Free energy of the spin-½ XXZ model on the kagome lattice at T = 4

The infinite kagome lattice has sites A, B and C in each cell (x,y). The bonds are A–B, A–B(−1,0), A–C, A–C(0,−1), B–C, B–C(1,−1) and their translates, where a bare letter means cell 0. Each site has Pauli matrices X, Y, Z, and H is the sum of XᵢXⱼ + YᵢYⱼ + (1/2) ZᵢZⱼ over bonds. Bound f = −T ln tr e^(−H/T) per site.

Bounds are rounded outwards (lower ones down, upper ones up). Gaps and their scale Δ come from the printed numbers, and Δ is rounded up.

Cover the lattice with copies of a tile of N sites. The product of their Gibbs states gives Nf ≤ −T ln tr e^(−H_tile/T) + ⟨cut bonds⟩ (Gibbs–Bogoliubov). For a lower bound, put bonds related by H's symmetries in one class, and divide each coupling in the tile by the share of its class that the tiles keep. H is then the mean of that tiling's symmetric images, and as f is concave in H, Nf is at least the scaled tile's free energy.

The tile 1 = A, 2 = B, 3 = C has these levels, with Sᶻ = ΣZᵢ/2.
Sᶻ = ±1/2: on ↑↑↓, ↑↓↑, ↓↑↑, [−1/2, 2, 2; 2, −1/2, 2; 2, 2, −1/2] gives −5/2 (×2), 7/2
Sᶻ = ±3/2: 3/2
The trace is 4e^(5/8) + 2e^(−3/8) + 2e^(−7/8) ≈ 9.6813, and the cut bonds average zero, so f ≤ −3.0269. Scaling 1–2, 1–3, 2–3 by 2 makes the trace 4e^(5/4) + 2e^(−3/4) + 2e^(−7/4) ≈ 15.2537, so f ≥ −3.6331.

These are the bounds from the most compact tiles found, with times that leave out that search.
N | bonds kept | f ≥ | f ≤ | time
3 | 3 of 6 | −3.6331 | −3.0269 | 0.01 s
6 | 7 of 12 | −3.5625 | −3.0735 | 0.02 s
9 | 12 of 18 | −3.4519 | −3.1046 | 0.08 s
12 | 18 of 24 | −3.3898 | −3.1434 | 3 s

Now order the sites by y, then x, then letter. Give each a shield, a few earlier sites, and let h be its bonds to earlier sites. By strong subadditivity, f is at least the mean over sites of ⟨h⟩ − T[S(site and shield) − S(shield)]. Each term alone is at least −T ln λmax(R), where R is e^(−h/T) traced over the site.
A has the earlier neighbours B(−1,0), C(0,−1), and R has eigenvalues 2.000, 2.371 (×2), 2.568. Its shield then grows by C(1,−1), C(−1,0), C(2,−1).
B has the earlier neighbours A, C(1,−1), and R has eigenvalues 2.000, 2.371 (×2), 2.568. Its shield then grows by C(2,−1), C(−1,0), C(3,−1).
C has the earlier neighbours B, A, and R has eigenvalues 2.000, 2.371 (×2), 2.568. Its shield then grows by C(−1,0), C(2,−1), C(−2,0).
So −(4/3) ln(2.568 × 2.568 × 2.568) gives f ≥ −3.78. The Markov entropy decomposition instead minimizes that mean over density matrices that agree wherever their images under H's symmetries overlap, with shields grown to k sites. Its gap to the best tiling's f ≤ −3.1434 is given relative to Δ = 0.506, the most that the best lower bound lets f lie below −T ln 2.
k | unknown averages | f ≥ | gap/Δ | time
2 | 4 | −3.3114 | 33% | 0.2 s
3 | 32 | −3.2803 | 27% | 0.2 s
4 | 137 | −3.2784 | 27% | 0.6 s
5 | 652 | −3.2783 | 27% | 4 s

These are some uncertified averages in the density matrices that attain those bounds, with a dash where none of them holds the sites.
average | k = 2 | k = 3 | k = 5
⟨XX⟩ on A, B | −0.208 | −0.199 | −0.198
⟨ZZ⟩ on A, B | −0.149 | −0.143 | −0.142
⟨XX⟩ on A, C(1,−1) | 0.415 | 0.036 | 0.033
⟨XX⟩ on B(−1,0), C(1,−1) | – | −0.014 | −0.005
⟨XX⟩ on C(0,−1), C(1,−1) | – | −0.011 | −0.012
⟨XX⟩ on A, C(2,−1) | – | 0.061 | 0.001

For comparison, the high-temperature series −T ln 2 − (9/4)T⁻¹ + (5/12)T⁻² + (401/96)T⁻³ is no bound. It is set beside the bounds on f here.
T | k = 4 ≥ | tiles ≤ | series
16 | −11.229 | −11.193 | −11.228
8 | −5.816 | −5.746 | −5.812
4 | −3.279 | −3.143 | −3.244
2 | −2.237 | −1.989 | −1.885
1 | −1.888 | −1.518 | 1.651